Bose–Hubbard model on the simple orthorhombic lattice at fixed chemical potential: moment bootstrap

Each site of the infinite simple orthorhombic lattice holds any number of bosons, n = b†b. A site has 2 a-axis bonds, 2 b-axis bonds and 2 c-axis bonds.
H = −Σ_a-axis (b_i†b_j + h.c.) − 2 Σ_b-axis (b_i†b_j + h.c.) − 3 Σ_c-axis (b_i†b_j + h.c.) + 30 Σ n_i(n_i − 1) − 23 Σ n_i.
Bound e, the lowest energy per site over all particle numbers.

Bounds and proved ranges are rounded outwards (lower ends down, upper ends up). Gaps come from the rounded bounds.

For a first lower bound, dropping (b_i − b_j)†(b_i − b_j) ≥ 0 from every bond leaves 30n(n − 1) − 35n on each site. For n = 0, 1, 2, … this convex function starts 0, −35, −10, 75, so e ≥ −35.

Trial states give the upper bounds −23.20 from a mean-field product with ⟨n⟩ = 0.99 and |⟨b⟩| = 0.47; −23.51 from a product of clusters of 4 sites. A pair gas starts from n = 1 everywhere, with energy −23. Exciting a bond to the normalized first-order correction to its two sites costs Δ = 60, with matrix element τ = 2, 4 and 6 on a-axis, b-axis and c-axis bonds. Let ψ be the square root of a distribution that excites disjoint bonds with weight y² each, y = 0.032, 0.063 and 0.095. As ψ ≥ 0 and no off-diagonal element of H is positive, other hops can be dropped, and a bond that is excited with probability w adds at most w(Δ − 2τ/y). The monomer–dimer recursion gives w ≥ 0.0009709, 0.003773 and 0.008623. With 1, 1 and 1 bonds per site that adds at most −0.88, so e ≤ −23.88.

The bootstrap works with the moments of a large periodic lattice's ground state, which stays a ground state when averaged over the space group, complex conjugation and the global phase. Let 1 be a neighbour of site 0 across an a-axis bond, 2 be a neighbour across a b-axis bond and 3 be a neighbour across a c-axis bond, and average over the choices. Then
e = −23⟨n⟩ + 30⟨b†²b²⟩ − 2⟨b₀†b₁⟩ − 4⟨b₀†b₂⟩ − 6⟨b₀†b₃⟩.
Minimizing this under constraints that the ground state obeys gives a lower bound. For any operators O, the matrix ⟨O†O′⟩ is positive (positivity), and ⟨[H, O]⟩ = 0 (stationarity). As no O can lower the energy, the matrix G(O, O′) = ½⟨O†[H, O′] + O′†[H, O]⟩ is positive too (stability). For example,
G(b, b) = 23⟨n⟩ − 60⟨b†²b²⟩ + 2⟨b₀†b₁⟩ + 4⟨b₀†b₂⟩ + 6⟨b₀†b₃⟩
G(b†, b†) = −23 + 97⟨n⟩ + 60⟨b†²b²⟩ − 2⟨b₀†b₁⟩ − 4⟨b₀†b₂⟩ − 6⟨b₀†b₃⟩
G(n, n) = 2⟨b₀†b₁⟩ + 4⟨b₀†b₂⟩ + 6⟨b₀†b₃⟩
G(b², b²) = −14⟨b†²b²⟩ − 120⟨b†³b³⟩ + 4⟨b₀†²b₀b₁⟩ + 8⟨b₀†²b₀b₂⟩ + 12⟨b₀†²b₀b₃⟩
G(b†b², b†b²) = −37⟨b†²b²⟩ − 157⟨b†³b³⟩ − 60⟨b†⁴b⁴⟩ + 4⟨b₀†²b₀b₁⟩ + 8⟨b₀†²b₀b₂⟩ + 12⟨b₀†²b₀b₃⟩ + 2⟨b₀†³b₀²b₁⟩ + 4⟨b₀†³b₀²b₂⟩ + 6⟨b₀†³b₀²b₃⟩
G(b†², b†²) = 28 + 776⟨n⟩ + 734⟨b†²b²⟩ + 120⟨b†³b³⟩ − 8⟨b₀†b₁⟩ − 16⟨b₀†b₂⟩ − 24⟨b₀†b₃⟩ − 4⟨b₀†²b₀b₁⟩ − 8⟨b₀†²b₀b₂⟩ − 12⟨b₀†²b₀b₃⟩
G(b, b†b²) = −37⟨b†²b²⟩ − 60⟨b†³b³⟩ + 2⟨b₀†²b₀b₁⟩ + 4⟨b₀†²b₀b₂⟩ + 6⟨b₀†²b₀b₃⟩

The first rung is positivity for the operators 1, b₀², b₀³, and b, b† and n on site 0 and its 6 neighbours. Later rungs add stationarity and stability, which grow with the moments in use, and these groups of operators with their adjoints (not counting any that the first rung has):
hops (12 operators): b_i†b_j, n_j on bonds at site 0
far (36 operators): b within two steps
cubics (62 operators): b_i, n_i b_i, n_i b_j, b_i†b_j² on the hops' bonds
pairs (25 operators): b_i², b_i b_j there
quartics (37 operators): b_i†²b_i², b_i†²b_i b_j, n_i n_j there
integers: ⟨O†(n₀ − m)(n₀ − m − 1)O′⟩ is positive, for m = 0…3 and O of degree 2 or less
Each dual certificate is checked in interval arithmetic. Its residual is controlled by a priori bounds ⟨b†ᵏbᵏ⟩ ≤ 1.6, 0.93, 0.31, 0.17, … for k = 1, 2, …, which follow from G(bᵏ, bᵏ) ≥ 0.

Each row keeps the earlier constraints. Where there was a choice, the first column shows the gap that each candidate would leave, and the best was taken. Gaps to −23.88 are relative to the size of the best trial state's retained hopping energy, which is 1.69.
gap if added | added | moments | largest matrix | e ≥ | gap | seconds (other candidates excluded)
– | first rung | 21 | 8 | −35.21 | 670% | 0.04
– | stationarity and stability | 40 | 8 | −35.21 | 670% | 0.03
hops 125%, far 670%, cubics 128%, pairs 670%, quartics 522%, integers 658% | hops | 244 | 20 | −25.99 | 125% | 0.2
far 125%, cubics 73%, pairs 115%, quartics 67%, integers 125%* | quartics | 563 | 57 | −25.01 | 67% | 0.7
far 67%, cubics 54%, pairs 63%, integers 57% | cubics | 1618 | 57 | −24.80 | 54% | 6
far 37%, pairs 53%, integers 53% | far | 2277 | 57 | −24.51 | 37% | 17
pairs 34%, integers 33% | integers | 2277 | 57 | −24.43 | 33% | 21
– | pairs | 2277 | 57 | −24.42 | 32% | 23
The last rung has 199 stationarity equations. Its gap is 115% without stability, 73%* without quartics, 57% without cubics, 53% without far, 41% without hops, 34% without integers, 33% without stationarity and 33% without pairs. An asterisk means that the solver stalled short of the optimum, and the entry is the best that was certified with those constraints or some of them.

Some optimal moments of the first and last rungs follow. They are uncertified, and quantities at an optimum use their unrounded values. Extremizing a moment on the last rung, with the energy held below the best trial state's, proves a range for it. A dash marks a first-rung moment that isn't in e, or a range that wasn't calculated.
moment | first rung | last rung | proved range
⟨n⟩ | 1.083 | 0.997 | 0.950 to 1.044
⟨b†²b²⟩ | 0.09 | 0.08 | 0.02 to 0.15
⟨b₀†b₁⟩ | 1.08 | 0.27 | −0.08 to 0.41
⟨b₀†b₂⟩ | 1.083 | 0.322 | –
⟨b₀†b₃⟩ | 1.083 | 0.362 | –
⟨n₀n₁⟩ | – | 0.990 | –
⟨b†³b³⟩ | – | 0.002 | –
At the last optimum, G(b, b†b²)² ≤ G(b, b) G(b†b², b†b²) reads 1.04² ≤ 21.9 × 1.07. The bounds leave open whether the density is exactly 1. In all, −24.42 ≤ e ≤ −23.88. Fitted to the last rung's moments, the operator A ≈ b₀ + 7.11n₀b₀ − 0.28 Σ_a-axis b_j − 0.64 Σ_b-axis b_j − 1.03 Σ_c-axis b_j − 0.013n₀ Σ_a-axis b_j + 0.16n₀ Σ_b-axis b_j + 0.29n₀ Σ_c-axis b_j − 0.72 Σ_a-axis n_j b_j − 0.17 Σ_b-axis n_j b_j − 0.32 Σ_c-axis n_j b_j has ⟨A†A⟩ = 0.051 before rounding, against 1.0 for its first term alone, so its square is a nearly tight constraint.

With stationarity, stability, hops, quartics and cubics added, at other chemical potentials:
coefficient of Σ n | e ≥ | trial state's e | ⟨n⟩
7 | −1.08 | −0.72 | 0.15 to 0.45
−8 | −10.60 | −9.47 | 0.66 to 1.01
−38 | −40.31 | −39.15 | 0.97 to 1.34
−53 | −60.00 | −58.31 | 1.22 to 1.70